Relaxation rate of a birth–death process with stimulated and spontaneous emission

A count n = 0, 1, 2, … rises by one at rate b(n) = 2n²/(n² + 1) + 3(n + 1) (cooperative self-activation + stimulated and spontaneous emission) and falls by one at rate d(n) = 0.5n(n − 1) + min(n, 1) (pairwise competition + service). Bound the generator's gap Δ, with no cut-off on n.

Bounds are rounded outwards (lower ones down, upper ones up), and the constant B in Hardy's inequality is rounded up. Percentages come from the printed bounds.

For any observable f, the differences f(n+1) − f(n) decay under a tridiagonal matrix whose row n is −d(n), a(n) = b(n) + d(n+1), −b(n+1). Constants drop out, so its lowest level is Δ. A positive trial vector with successive ratios v(n) gives Chen's Barta-type bound Δ ≥ inf κ(n), κ = a(n) − d(n)/v(n−1) − b(n+1)v(n).
With v = 1, κ = (n⁵ − n⁴ − 3n³ − 7n² − 8n − 8)/[(n² + 1)(n² + 2n + 2)] for n ≥ 1, and runs −3, −2.6, −1.2, −7/85, 0.959, 1.98, …. Its least value is at n = 0, and gives no bound.

From π(n+1)/π(n) = b(n)/d(n+1), the equilibrium π runs 0.0014, 0.0043, 0.015, 0.040, 0.079, 0.121, 0.151, 0.158, 0.141, 0.111, 0.077, 0.048, 0.027, 0.014, 0.0067, 0.0030, …, with median 7. Hardy's inequality gives Δ ≥ 1/(4B), where B is the largest product of a tail's probability and the resistance Σ1/(πb) between it and the median. From the unrounded π, the largest on each side are 0.00144 × 274 for n ≤ 0 and 0.288 × 0.489 for n ≥ 9. So Δ ≥ 1/(4 × 0.395) ≥ 0.632.

To force κ ≥ x, take p(n) = b(n+1)v(n) from the pivots p(n) = a(n) − x − b(n)d(n)/p(n−1). Long values of b, d and a are shown to five digits, but used unrounded:
n | b | d | a | p at x = 2.16, rounded down | at 2.17, up
0 | 3 | 0 | 4 | 1.84 | 1.83
1 | 7 | 1 | 9 | 3.035 | 3.005
2 | 10.6 | 2 | 14.6 | 5.454 | 5.376
3 | 13.8 | 4 | 20.8 | 8.518 | 8.363
4 | 287/17 | 7 | 474/17 | 11.84 | 11.59
5 | 259/13 | 11 | 467/13 | 15.25 | 14.85
6 | 849/37 | 16 | 1663/37 | 18.71 | 18.06
7 | 25.96 | 22 | 54.96 | 22.27 | 21.17
8 | 1883/65 | 29 | 4288/65 | 26.08 | 24.12
9 | 1311/41 | 37 | 3197/41 | 30.45 | 26.76
10 | 3533/101 | 46 | 9189/101 | 35.97 | 28.68
11 | 2317/61 | 56 | 6404/61 | 43.68 | 28.65
12 | 5943/145 | 67 | 119.99 | – | 21.97
13 | 3739/85 | 79 | 11559/85 | – | −24.35
As p(11) ≥ b(12), continue with v = 1. Then κ(12 + j) − 2.16 ≥ (25j⁵ + 1421j⁴ + 32025j³ + 356819j² + 1958500j + 4213900)/[25(j² + 24j + 145)(j² + 26j + 170)] ≥ 0, so Δ ≥ 2.16. The pivot −24.35 shows that a finite block has a level at or below 2.17, so Δ ≤ 2.17.

The same two tests, with x optimized:
pivots kept | tail v | Δ ≥ | Δ ≤ | width over the best upper bound | seconds
3 | 1 | none | 2.52 | – | 0.2
5 | 1 | 0.336 | 2.31 | 91% | 0.2
8 | 1 | 1.96 | 2.216 | 12% | 0.2
11 | 1 | 2.156 | 2.180 | 1.1% | 0.2
14 | 1 | 2.16671 | 2.1689 | 0.10% | 0.2
16 | 1 | 2.16722 | 2.16758 | 0.017% | 0.2
19 | 1 | 2.16729 | 2.16732 | 0.0014% | 0.2

So 2.16729 ≤ Δ ≤ 2.16732, a width of 0.0014% of the upper bound. Hardy reaches 29% of that bound. The test function n has ⟨b⟩/Var n ≈ 26.5/6.49, about 1.88 times that bound (uncertified).